Ground-state conditions that use the Hamiltonian: 6 electrons in 6 orbitals of CrO₂H₂²⁻

CrO₂H₂²⁻, tetrahedral at the metal. Its heavy atoms lie in the xz plane. Bond lengths in Å: Cr–O3, Cr–H4, Cr–H5 1.65. We keep 6 electrons in 6 localized RHF/def2-SVP orbitals, and freeze the other 38. Filled in the mean field: 1 = σ(Cr–H5), 2 = πy(Cr–O3), 3 = p(O3). Empty: 4 = dxy(Cr), 5 = σ*(H4–Cr–H5), 6 = sd(Cr).

H = Σ h_pq E_pq + ½ Σ (pq|rs)(E_pq E_rs − δ_qr E_ps), where E_pq = a_p†a_q + b_p†b_q, and a and b annihilate up and down electrons. Our bounds are for this finite model, defined by these rounded integrals, with h_pq = h_qp, (pq|rs) = (qp|rs) = (rs|pq) and all others zero. Repulsion integrals under 5 were replaced by their mean field. All energies are in millihartree.
h11 = −1423, h22 = −2214, h33 = −2225, h44 = −1438, h55 = −1122, h66 = −1037, h12 = −5, h13 = −7, h15 = 9, h16 = 80, h24 = −189, h26 = −12, h35 = −137, h36 = −96, h56 = −314
(11|11) = 529, (11|22) = 221, (11|33) = 213, (11|44) = 318, (11|55) = 321, (11|66) = 269, (22|22) = 625, (22|33) = 580, (22|44) = 376, (22|55) = 313, (22|66) = 315, (33|33) = 652, (33|44) = 352, (33|55) = 307, (33|66) = 314, (44|44) = 635, (44|55) = 467, (44|66) = 409, (55|55) = 409, (55|66) = 348, (66|66) = 327
(15|15) = 42, (16|16) = 13, (23|23) = 29, (24|24) = 67, (25|25) = 6, (26|26) = 9, (34|34) = 5, (35|35) = 28, (36|36) = 22, (45|45) = 9, (46|46) = 10, (56|56) = 67
(11|15) = 73, (11|16) = −48, (11|24) = −36, (11|26) = 6, (11|35) = −17, (11|36) = −16, (11|56) = 14, (22|15) = −21, (22|16) = −9, (22|24) = 94, (22|35) = 52, (22|36) = 39, (22|56) = 54, (33|15) = −20, (33|16) = −7, (33|24) = 88, (33|35) = 69, (33|36) = 50, (33|56) = 53, (44|12) = −12, (44|13) = 13, (44|15) = −49, (44|16) = −34, (44|24) = −80, (44|35) = −41, (44|36) = −29, (44|56) = 143, (55|12) = −8, (55|13) = 9, (55|15) = −19, (55|16) = −32, (55|24) = −49, (55|35) = −30, (55|36) = −19, (55|56) = 89, (66|12) = −6, (66|13) = 6, (66|15) = −22, (66|16) = −18, (66|24) = −27, (66|35) = −15, (66|36) = −10, (66|56) = 76
(12|56) = −5, (13|56) = 5, (15|16) = −11, (15|24) = 9, (15|35) = 6, (15|56) = −28, (16|24) = 8, (16|35) = 5, (16|56) = −9, (23|34) = 9, (24|35) = 34, (24|36) = 26, (24|56) = −26, (35|36) = 16, (35|56) = −14, (36|56) = −11, (45|46) = 6

We want to raise a lower bound on the energy E of the lowest singlet by using that it is an eigenstate, and not just any state. The variational 2-RDM (two-electron reduced density matrix) lower bound, or bootstrap, is a semidefinite program. Its unknowns are the one- and two-body moments (expectation values), and it minimizes ⟨H⟩ under conditions that the true state meets. The moments that it finds, the minimizer, need not be those of any state. They can be taken real, and averaged over spin rotations. They obey the sum rules ⟨N⟩ = 6, ⟨E_pq N⟩ = 6⟨E_pq⟩ and ⟨S²⟩ = 0, with ⟨b_p†a_q S₊⟩ = 0 since S₊ = Σ a_p†b_p annihilates a singlet. The usual conditions are ⟨O†O⟩ ≥ 0 for every O that removes two electrons (the P condition), adds two (Q) or moves one (G), and each splits into a singlet and a triplet block by the spin of O. We first tried the removal, attachment and spin-flip conditions below on top of P, Q and G, with thresholds just under the exact ones, but together they closed under 1% of the gap. So, to give them more to do, we start with G alone. At each step we try further conditions, going on to larger ones, up to a limit, if none gains much. We shortlist them by their results, and from that list keep the cheapest that gains at least three quarters as much as the best.

For orbital 1, say, α1 = a1†a1, β1 = b1†b1, α1′ = 1 − α1, n1 = E11, m1 = 2 − n1, S1 is its spin, and z1, s1 and d1 project on zero, single and double occupation. A configuration lists the number of electrons in each orbital. The upper bound comes from a trial state, here the lowest singlet eigenvector, at −5938.987. Its main configurations, with their weights rounded down, are 222000 96.8%, 211110 0.62%, 212100 0.58%, 202200 0.58%, 211101 0.40%, 221010 0.21%. Numbers are computed in floating point unless they are called proved. Proved bounds are rounded outwards. Unproved energies and gains can be off by 1 in their last digit, as we round them so that they add up. Working uses the printed numbers, an expectation value given without working uses the unrounded moments, and a 0 may be a small number rounded.

Erdahl's T1 condition is ⟨O†O + OO†⟩ ≥ 0 for any sum O of products of three annihilators. The three-body terms cancel.
If O takes the state into sectors whose energies are all at least E + Δ, then ⟨O†[H, O]⟩ ≥ Δ⟨O†O⟩. With O a combination of single annihilators (removal) or creators (attachment), this is a matrix condition on the two-body moments, as in the extended Koopmans theorem. For spin flips, O is a combination of the a_p†b_q, and we add the same inequality for O†, which cancels the three-body terms.

We need proved thresholds Δ. The trial state proves E ≤ −5938.986, and P, Q, G and all of T1 prove these bounds on the neighbouring sectors, all rounded outwards.
Removing an electron gives a doublet, at least −5957.073. So removal energies are at least −5957.073 − (−5938.986) ≥ −19.
Adding an electron gives a doublet, at least −5367.956. So attachment energies are at least −5367.956 − (−5938.986) ≥ 571.
Flipping a spin gives a triplet, at least −5741.629. So spin-flip energies are at least −5741.629 − (−5938.986) ≥ 197.

Step 1. G alone gives −5942.208, which leaves a gap of 3.221. We show a few of the moments, rounded, in units of 10⁻⁴. We mostly pick ones that differ a lot from the trial state's, or that a test below depends on.
moment | meaning | trial state | minimizer
m1 | holes in σ(Cr–H5) | 48 | 196
z1 | σ(Cr–H5) empty | 15 | −28
m1m2 | holes in σ(Cr–H5) times holes in πy(Cr–O3) | 16 | 163
S1·S3 | spin correlation of σ(Cr–H5) and p(O3) | −2 | −55
S1·S4 | spin correlation of σ(Cr–H5) and dxy(Cr) | 0 | −70
E42 | an electron from πy(Cr–O3) to dxy(Cr) | −844 | −816
E51² | a pair from σ(Cr–H5) to σ*(H4–Cr–H5) | −702 | −1123
Against the trial state, the minimizer changes the terms of H that move no electrons by +5.29. Among the others, it saves most on moving a pair from σ(Cr–H5) to σ*(H4–Cr–H5) (−1.77), then an electron from πy(Cr–O3) to dxy(Cr) (−1.21), then a pair from p(O3) to σ*(H4–Cr–H5) (−1.11).
With K = n4 + n5 + n6 electrons excited, ⟨K(K − 1)⟩/⟨K⟩ would be 1 for double excitations alone. It is 0.90 in the trial state and 1.12 in the minimizer, whose excitations come in larger bunches.

The largest Δ at which each condition holds in the trial state is −11 for removal, 575 for attachment and 199 for spin flips, and in the minimizer −16, 585 and 3. That leaves out the eigenvectors of the right-hand side's matrix with eigenvalues under 0.0001.

At each step we search separately for broken removal, attachment and spin-flip inequalities, and reserve up to two numbered tests for them in this step, and up to one in each later step, even if other kinds of test promise more. To find the other numbered tests, we scan thousands of simple inequalities at the minimizer, and pick a few that it breaks, favouring short ones with a large estimated gain.

(1) This tests the energy of flipping a spin in σ(Cr–H5), with O = a1†b1. We write out the commutator's largest terms, with the moments as plain numbers, and add the others last.
⟨[O†, [H, O]]⟩ = ⟨49 E51n4 − 9 E51E42 − 8 E61E42 + 34 E61n4 + 73 E51m1 − 21 E51m2 + 112 S1·S5 + …⟩ = 49(0.0097) − 9(−0.0519) − 8(−0.0544) + 34(0.0077) + 73(0.0028) − 21(0.008) + 112(−0.0013) + 0.11 ≈ 1.64
⟨O†O + OO†⟩ = ⟨m1 − 2 z1⟩ = 0.0252
With Δ = 197, ⟨[O†, [H, O]]⟩ − Δ⟨O†O + OO†⟩ = 1.64 − 197(0.0252) ≈ −3.32, which is impossible. The trial state gives 0.97. Mixing in 3.32/4.29 ≈ 77% of the trial state would repair it, so alone it can close at most that much of the gap.

(2) An odd number of electrons in σ(Cr–H5), πy(Cr–O3) and dxy(Cr) leaves a net spin. With Y = m1 − m2 + n4 − 1 and T = S1 + S2 + S4, Y + 2Tz is odd, so its square is at least 1, and averaging over rotations gives 3Y² + 4T² ≥ 3.
⟨Y²⟩ = ⟨1 − m1 + 3 m2 − n4 + 2 z1 + 2 z2 + 2 d4 − 2 m1m2 + 2 m1n4 − 2 m2n4⟩ = 10000 − 196 + 3(357) − 445 + 2(−28) + 2(46) + 2(77) − 2(163) + 2(159) − 2(505) = 9602
⟨T²⟩ = ⟨¾ s1 + ¾ s2 + ¾ s4 + 2 S1·S2 + 2 S1·S4 + 2 S2·S4⟩ = ¾(252) + ¾(264) + ¾(290) + 2(−43) + 2(−70) + 2(−150) = 78.5
⟨3Y² + 4T² − 3⟩ = 3(9602) + 4(78.5) − 30000 = −880, which is impossible. The trial state gives 12.3.

T2 is like T1, but for products of a creator followed by two annihilators. Three sets in braces give the orbitals for each of O's three factors. Doublet or quartet limits O to that spin. We can ask that a few orbitals have a positive reduced density matrix, with only the electron numbers and spins that the other orbitals can complete. Its higher moments are new unknowns, shared with any other condition on those orbitals.
A condition's cost is its number of Lagrange multipliers: one for an equation or inequality, and r(r + 1)/2 for each spin block with r rows, which makes 2034 for P, Q and G. Its least eigenvalue is that of its matrix at the current minimizer, in the moments' units, with a row for each distinct product of operators. Its gain is the rise in the bound when we add it and solve again. A density matrix has a row for each allowed state. Higher moments are chosen to make the least eigenvalue as large as possible, even where kept conditions share them.
To search for good orbitals for a type of condition, we estimate the gains of many choices, solve with up to three of the most promising, and list the best. Other candidates may just take the orbitals of a numbered test. In all we solve with 13 conditions, and list 11.
condition | cost | least eigenvalue | gain
(1) alone | 1 | – | 0.319
removal energies ≥ −19 | 21 | – | 0.000
attachment energies ≥ 571 | 21 | – | 0.000
quartet T2 on {1,3,5}†{3,6}{5,6} | 45 | −15 | 0.160
(2) for every choice of orbitals | 60 | – | 0.201
density matrix of {1,2,4} | 105 | −6.1 | 0.258
triplet P | 120 | −5.9 | 0.039
triplet Q | 120 | −8.8 | 0.023
singlet Q | 231 | −188 | 1.756
singlet P | 231 | −132 | 0.864
spin-flip energies ≥ 197 | 666 | – | 0.500
We keep singlet Q, and the gap falls to 1.465.

Step 2.
moment | meaning | trial state | minimizer
n4 | electrons in dxy(Cr) | 314 | 361
m1m3 | holes in σ(Cr–H5) times holes in p(O3) | 5 | 72
m1n4 | holes in σ(Cr–H5) times electrons in dxy(Cr) | 17 | 104
S1·S4 | spin correlation of σ(Cr–H5) and dxy(Cr) | 0 | −22
E51² | a pair from σ(Cr–H5) to σ*(H4–Cr–H5) | −702 | −953
⟨K(K − 1)⟩/⟨K⟩ is 1.17, against 0.90 in the trial state.

(3) This tests the energy of flipping a spin in πy(Cr–O3) and dxy(Cr), with O = a2†b2 + a4†b4.
⟨[O†, [H, O]]⟩ = ⟨−24 E43E32 + 12 E42m3 + (232/3) S2·S3 + (80/3) S4·S6 − 8 E65n4 + 12 E21n4 − 16 E45E64 + …⟩ = −24(0.0081) + 12(0.0155) + (232/3)(−0.0011) + (80/3)(−0.002) − 8(0.005) + 12(0.0019) − 16(−0.0013) + (−0.01) ≈ −0.15
⟨O†O + OO†⟩ = ⟨m2 + n4 − 2 z2 − 2 d4 + (8/3) S2·S4⟩ = 0.0073
With Δ = 197, ⟨[O†, [H, O]]⟩ − Δ⟨O†O + OO†⟩ = −0.15 − 197(0.0073) ≈ −1.59, which is impossible. The trial state gives 0.04.

(4) An orbital that is empty or doubly occupied acts as a spin ½ (Anderson's pseudospin), which adding a pair flips. W = ¼[(n1 − 1)(n3 − 1) + (E13² + E31²)] is a product of the pseudospins of σ(Cr–H5) and p(O3). It is ¼ or −¾ if neither is singly occupied, and otherwise 0. So W ≤ ¼(1 − s3).
⟨¼(1 − s3) − W⟩ = ⟨¼ m1 + ½ z3 − ¼ m1m3 − ½ E31²⟩ = ¼(82) + ½(29) − ¼(72) − ½(45) = −5.5, which is impossible. The trial state gives 13.2. So alone it can close at most 5.5/18.7 ≈ 29% of the gap.

T2′ extends T2 by letting each of its two squares add its own single annihilators, on any of the same orbitals, to O. The stability condition is ⟨[O†, [H, O]]⟩ ≥ 0 for every combination O of the E_pq, which keeps N and S and so can't lower the energy.
We solve with 14 conditions, and list 12.
condition | cost | least eigenvalue | gain
(4) alone | 1 | – | 0.028
(3) alone | 1 | – | 0.157
removal energies ≥ −19 | 21 | – | 0.000
attachment energies ≥ 571 | 21 | – | 0.000
(4) for every choice of orbitals | 30 | – | 0.028
quartet T2 on {1}†{2,4}{1,3,4,5,6} | 45 | −12 | 0.154
triplet Q | 120 | −18 | 0.496
triplet P | 120 | −5.0 | 0.133
T2′ on {2,4}†{1}{3,5} | 181 | −16 | 0.142
singlet P | 231 | −72 | 0.512
stability condition | 666 | – | 0.000
spin-flip energies ≥ 197 | 666 | – | 0.213
The last addition has raised the gain of triplet Q from 0.023 to 0.496. We keep triplet Q, and the gap falls to 0.969.

Step 3.
moment | meaning | trial state | minimizer
z2 | πy(Cr–O3) empty | 67 | 72
m1m2 | holes in σ(Cr–H5) times holes in πy(Cr–O3) | 16 | 77
m1n4 | holes in σ(Cr–H5) times electrons in dxy(Cr) | 17 | 80
E51² | a pair from σ(Cr–H5) to σ*(H4–Cr–H5) | −702 | −828
E64² | a pair from dxy(Cr) to sd(Cr) | 10 | −19
⟨K(K − 1)⟩/⟨K⟩ is 1.29, against 0.90 in the trial state.

(5) This tests the amplitude for moving a pair from πy(Cr–O3) to dxy(Cr) with the P operators u = a4b4, v = a6b6 and w = a2b2.
⟨u†u⟩ = ⟨α4β4⟩ = ⟨d4⟩ = 66
⟨v†v⟩ = ⟨α6β6⟩ = ⟨d6⟩ = 15
⟨w†w⟩ = ⟨α2β2⟩ = ⟨1 − m2 + z2⟩ = 10000 − 317 + 72 = 9755
⟨u†v⟩ = ⟨a6†b6†b4a4⟩ = ⟨½ E64²⟩ = ½(−19) = −9.5
⟨u†w⟩ = ⟨a4†b4†b2a2⟩ = ⟨½ E42²⟩ = ½(−1503) = −751.5
⟨v†w⟩ = ⟨a6†b6†b2a2⟩ = ⟨½ E62²⟩ = ½(−350) = −175
For O = 11u + 10v + w, ⟨O†O⟩ = 121(66) + 100(15) + 9755 + 220(−9.5) + 22(−751.5) + 20(−175) = −2882, which is impossible. The trial state gives 2205.

(6) The spin of dxy(Cr) can couple to πy(Cr–O3) only while that holds one electron, and S2·S4 is −¾ in a singlet and ¼ in a triplet. So S2·S4 ≥ −¾ s2.
⟨¾ s2 + S2·S4⟩ = ¾(173) + (−135) = −5.25, which is impossible. The trial state gives 0.3.

We solve with 15 conditions, and list 11.
condition | cost | least eigenvalue | gain
(6) alone | 1 | – | 0.043
removal energies ≥ −19 | 21 | – | 0.000
attachment energies ≥ 571 | 21 | – | 0.000
(6) for every choice of orbitals | 30 | – | 0.043
quartet T2 on {1,3,5}†{1,6}{5,6} | 45 | −6.7 | 0.110
density matrix of {2,4,6} | 105 | −2.9 | 0.092
(5) for every choice of orbitals | 120 | – | 0.021
triplet P | 120 | −0.75 | 0.004
T2′ on {2,5,6}†{4}{2,4} | 159 | −29 | 0.065
singlet P | 231 | −59 | 0.237
spin-flip energies ≥ 197 | 666 | – | 0.011
The last addition has cut the gain of triplet P from 0.133 to 0.004. We keep singlet P, and the gap falls to 0.732.

Step 4.
moment | meaning | trial state | minimizer
m1m2 | holes in σ(Cr–H5) times holes in πy(Cr–O3) | 16 | 82
m1n4 | holes in σ(Cr–H5) times electrons in dxy(Cr) | 17 | 79
m1n5 | holes in σ(Cr–H5) times electrons in σ*(H4–Cr–H5) | 67 | 91
m1n6 | holes in σ(Cr–H5) times electrons in sd(Cr) | 15 | 58
E65 | an electron from σ*(H4–Cr–H5) to sd(Cr) | 92 | 85
Against the trial state, the minimizer changes the terms of H that move no electrons by +0.95. Among the others, it saves most on moving an electron from σ*(H4–Cr–H5) to sd(Cr) (−0.45), then a pair from σ(Cr–H5) to σ*(H4–Cr–H5) (−0.44), then a pair from p(O3) to sd(Cr) (−0.34).
⟨K(K − 1)⟩/⟨K⟩ is 1.28, against 0.90 in the trial state.

(7) This tests the amplitude for moving two electrons from p(O3) and σ*(H4–Cr–H5) to σ(Cr–H5) and sd(Cr) with the T1 operators u = b1a3a5, v = a1b1a6 and w = a3b3a6, writing (u,v) for ⟨u†v + vu†⟩.
(u,u) = ⟨β1α3α5 + β1′α3′α5′⟩ = ⟨½ n5 + ¼ m1m3 − ¼ m1n5 − ¼ m3n5 − ⅓ S1·S3 − ⅓ S1·S5 + ⅓ S3·S5⟩ = ½(154) + ¼(44) − ¼(91) − ¼(165) − ⅓(1) − ⅓(−4) + ⅓(−70) ≈ 1.7
(v,v) = ⟨α1β1α6 + α1′β1′α6′⟩ = ⟨½ n6 + z1 − ½ m1n6⟩ = ½(100) + 21 − ½(58) = 42
(w,w) = ⟨α3β3α6 + α3′β3′α6′⟩ = ⟨½ n6 + z3 − ½ m3n6⟩ = ½(100) + 25 − ½(123) = 13.5
(u,v) = ⟨−a1†a6†a5a3⟩ = ⟨−⅙ E13E65 + ⅙ E63E15⟩ = −⅙(−40) + ⅙(30) ≈ 11.7
(u,w) = ⟨−a6†b3†b1a5⟩ = ⟨−⅓ E31E65 − ⅙ E61E35⟩ = −⅓(−14) − ⅙(55) = −4.5
(v,w) = ⟨a3†b3†b1a1⟩ = ⟨½ E31²⟩ = ½(26) = 13
For O = 2u − v + w, (O,O) = 4(1.7) + 42 + 13.5 − 4(11.7) + 4(−4.5) − 2(13) = −28.5, which is impossible. The trial state gives 20.9. So alone it can close at most 28.5/49.4 ≈ 58% of the gap.

(8) This tests the amplitude for moving two electrons from πy(Cr–O3) and p(O3) to dxy(Cr) and σ*(H4–Cr–H5) with the T2 operators u = E25a1, v = E21a5, w = E21a3 and x = E43a1.
(u,u) = ⟨m1 − ½ m1m2 − ½ m1n5 + ½ m2n5 − 2 S2·S5⟩ = 59 − ½(82) − ½(91) + ½(111) − 2(−2) = 32
(v,v) = ⟨m1 − ½ m1m2 − ½ m1n5 + ½ m2n5 − 2 S1·S2⟩ = 59 − ½(82) − ½(91) + ½(111) − 2(1) = 26
(w,w) = ⟨m2 − ½ m1m2 + ½ m1m3 − ½ m2m3 − 2 S1·S2⟩ = 318 − ½(82) + ½(44) − ½(124) − 2(1) = 235
(x,x) = ⟨2 − m1 − m3 − n4 + ½ m1m3 + ½ m1n4 + ½ m3n4 − 2 S3·S4⟩ = 20000 − 59 − 195 − 318 + ½(44) + ½(79) + ½(126) − 2(−4) = 19560.5
(u,v) = ⟨−½ m1 + ¼ m1m2 + ¼ m1n5 − ¼ m2n5 + S1·S2 − S1·S5 + S2·S5⟩ = −½(59) + ¼(82) + ¼(91) − ¼(111) + 1 − (−4) + (−2) = −11
(u,w) = ⟨½ E51E13 − ½ E52E23⟩ = ½(0) − ½(82) = −41
(u,x) = ⟨E52E43⟩ = 816
(v,w) = ⟨−½ E53m1 + ½ E53m2⟩ = −½(9) + ½(159) = 75
(v,x) = ⟨−½ E52E43⟩ = −½(816) = −408
(w,x) = ⟨½ E42 − ½ E41E12 − ½ E43E32⟩ = ½(−847) − ½(11) − ½(74) = −466
For O = 19u − 15v + 6w − x, (O,O) = 361(32) + 225(26) + 36(235) + 19560.5 − 570(−11) + 228(−41) − 38(816) − 180(75) + 30(−408) − 12(−466) = −8811.5, which is impossible. The trial state gives 10936. So alone it can close at most 8811.5/19747.5 ≈ 45% of the gap.

Braces limit O to some orbitals.
We solve with 22 conditions, and list 12. From a long list like this one we also drop some at random, but never the best of all.
condition | cost | least eigenvalue | gain
(7) alone | 1 | – | 0.063
(8) alone | 1 | – | 0.018
(8) with any coefficients | 10 | −13 | 0.019
attachment energies ≥ 571 | 21 | – | 0.000
removal energies ≥ −19 | 21 | – | 0.001
quartet T2 on {1,3,5}†{1,6}{5,6} | 45 | −4.5 | 0.095
triplet P | 120 | −1.4 | 0.015
T1 on {1,3}{1,5,6}{3,5,6} | 181 | −12 | 0.356
T1 on {1,3,5,6} | 220 | −12 | 0.375
T2′ on {5,6}†{1,3}{5,6} | 336 | −7.1 | 0.135
quartet T2 on {1,2,4,5,6}†{1,5,6}{3,5,6} | 465 | −11 | 0.469
spin-flip energies ≥ 197 | 666 | – | 0.000
The last addition has raised the gain of triplet P from 0.004 to 0.015. We keep T1 on {1,3}{1,5,6}{3,5,6}, and the gap falls to 0.376.

Step 5.
moment | meaning | trial state | minimizer
m1m2 | holes in σ(Cr–H5) times holes in πy(Cr–O3) | 16 | 67
m1n4 | holes in σ(Cr–H5) times electrons in dxy(Cr) | 17 | 65
m2n6 | holes in πy(Cr–O3) times electrons in sd(Cr) | 58 | 90
E65 | an electron from σ*(H4–Cr–H5) to sd(Cr) | 92 | 91
E51² | a pair from σ(Cr–H5) to σ*(H4–Cr–H5) | −702 | −740
⟨K(K − 1)⟩/⟨K⟩ is 1.11, against 0.90 in the trial state.

We solve with 11 conditions, and list 7.
condition | cost | least eigenvalue | gain
removal energies ≥ −19 | 21 | – | 0.000
attachment energies ≥ 571 | 21 | – | 0.000
triplet P | 120 | −1.8 | 0.028
T2′ on {2,4}†{2,4}{5,6} | 336 | −10 | 0.066
quartet T2 on {2,4}†{1,2,4,6}{2,3,4,5,6} | 406 | −11 | 0.098
quartet T2 on {1,2,4,5,6}†{1,5,6}{3,5,6} | 465 | −3.4 | 0.123
spin-flip energies ≥ 197 | 666 | – | 0.001
The last addition has raised the gain of triplet P from 0.015 to 0.028. We keep quartet T2 on {2,4}†{1,2,4,6}{2,3,4,5,6}, and the gap falls to 0.278.

How much does the threshold matter? The least spin-flip energy, from the sectors' lowest eigenvalues, is 198.3. We impose the spin-flip condition with several thresholds, valid or not.
Δ | bound at the start | with our other additions
97 | −5942.034 | −5939.265
197 | −5941.708 | −5939.265
204 | −5941.658 | −5939.237
219 | −5941.324 | −5938.943
299 | over 100 above the trial state | over 100 above the trial state
From Δ = 219 on, a result lies above the trial state's −5938.987. So a threshold that is only guessed can give a false bound.

Our five additions cost 1169. Leaving out each addition in turn would lose 0.411, 0.222, 0.155, 0.242 and 0.098. For comparison, P, Q and G leave 0.717 alone, or 0.015 with all of T2′.

For the conditions that we kept, the Lagrange multipliers write H as a constant plus terms with nonnegative expectation values (a sum-of-squares certificate, too long to print). Rounding them and the trial state, checking in exact arithmetic and rounding the result outwards proves −5939.266 ≤ E ≤ −5938.986.
Evaluating the certificate in the trial state shows where the remaining gap is, rounded so as to add up: 0.088 in G, 0.036 in singlet Q, 0.010 in triplet Q, 0.034 in singlet P, 0.051 in T1 on {1,3}{1,5,6}{3,5,6} and 0.059 in quartet T2 on {2,4}†{1,2,4,6}{2,3,4,5,6}.